Two equal rooms joined by two doors

The hard box 0 < x < 10, 0 < y < 4 has a thin hard wall at x = 5, open for 0 < y < 1 and 2 < y < 3. Bound the lowest levels of the continuum −∇².

Bounds, including those on the lowest level's shift, are rounded outwards (lower ones down, upper ones up). Gaps and the shift come from the printed numbers.

Without the wall, the first levels are 29π²/400 = 0.7155 and 41π²/400 = 1.011634. With the doors shut, the first is 41π²/400 = 1.011634. At energy E, the mode sin qy with q = mπ/4 has κ = √(q² − E), and with unit value at the wall and zero at both ends, its slope drops there by D = 2κ coth 5κ.

Weinstein's method lowers the levels by relaxing ψ = 0 on the wall to the single condition ∫gψ dy = 0. Take g = 7 on (1, 1.25), 5 on (1.25, 1.75), 12 on (1.75, 2), 10 on (3, 3.25) and 2 on (3.25, 4), so that G = ∫g sin qy dy = [7 cos(q) − 2 cos(5q/4) + 7 cos(7q/4) − 12 cos(2q) + 10 cos(3q) − 8 cos(13q/4) − 2 cos(4q)]/q. At E = 0.973:

m | κ | D | G | G²/D ≤
1 | 0.596783i | −7.507 | 8.639 | −9.941
2 | 1.2225 | 2.445 | 0.787 | 0.254
3 | 2.140 | 4.280 | 0.269 | 0.017
4 | 2.9827 | 5.965 | −6.0413 | 6.119
5 | 3.801 | 7.602 | 0.434 | 0.025
6 | 4.608 | 9.216 | 2.730 | 0.809
7 | 5.409 | 10.82 | −2.382 | 0.525
8 | 6.205 | 12.41 | 0.477 | 0.019
9 | 6.999 | 14.00 | 1.818 | 0.237
10 | 7.792 | 15.58 | 0.9085 | 0.053

The later terms add at most 1.810, for a total of at most −0.073. A negative total means that the constraint removes the one level below E, so λ₁ ≥ 0.973. From above, let ψ solve −∇²ψ = Eψ in each room. Across the doors it is piecewise linear, with 0 at the ends and 1 at 0.5 and 3 at 2.5. Its transform is F = [4 sin(q/2) − 2 sin(q) − 6 sin(2q) + 12 sin(5q/2) − 6 sin(3q)]/q². At E = 0.988:

m | κ | D | F | F²D ≤
1 | 0.60922i | −12.72 | 1.557 | −30.83
2 | 1.2163 | 2.433 | −0.671 | 1.10
3 | 2.1363 | 4.273 | −0.100 | 0.05
4 | 2.980 | 5.960 | 1.621 | 15.67
5 | 3.799 | 7.598 | −0.080 | 0.05
6 | 4.6064 | 9.213 | −0.435 | 1.75
7 | 5.407 | 10.81 | 0.803 | 6.98
9 | 6.998 | 14.00 | −0.486 | 3.31
10 | 7.791 | 15.58 | 0.157 | 0.39
11 | 8.582 | 17.16 | 0.017 | 0.01

The modes that the table skips have F = 0. The later terms add at most 1.44, for a total of at most −0.08. This has the sign of ∫|∇ψ|² − Eψ², so λ₁ ≤ 0.988. With several functions of each kind the sums become matrices, whose negative eigenvalues count the levels. The first row below starts afresh, with a constant g on each piece of wall and a single hat function in each door, and later rows subdivide these, most finely near the wall's tips. Levels that the first row already fixes to within 0.05% are left out.

functions g, ψ | λ₁ | λ₃ | λ₅ | λ₁'s gap/shift | time
2, 2 | 0.962 to 0.988 | 1.98 to 2.10 | 2.778 to 2.838 | 77% | 80 ms
7, 5 | 0.9736 to 0.9823 | 2.038 to 2.074 | 2.819 to 2.830 | 26% | 90 ms
14, 12 | 0.9765 to 0.9788 | 2.050 to 2.060 | 2.823 to 2.826 | 6.8% | 0.1 s
31, 29 | 0.97751 to 0.97768 | 2.054 to 2.056 | 2.824 to 2.825 | 0.50% | 0.2 s

The shift of λ₁ from the shut room is 0.03395 to 0.03413, and the table divides by the first. This shift is also the splitting from the lowest odd state, since that ignores the doors.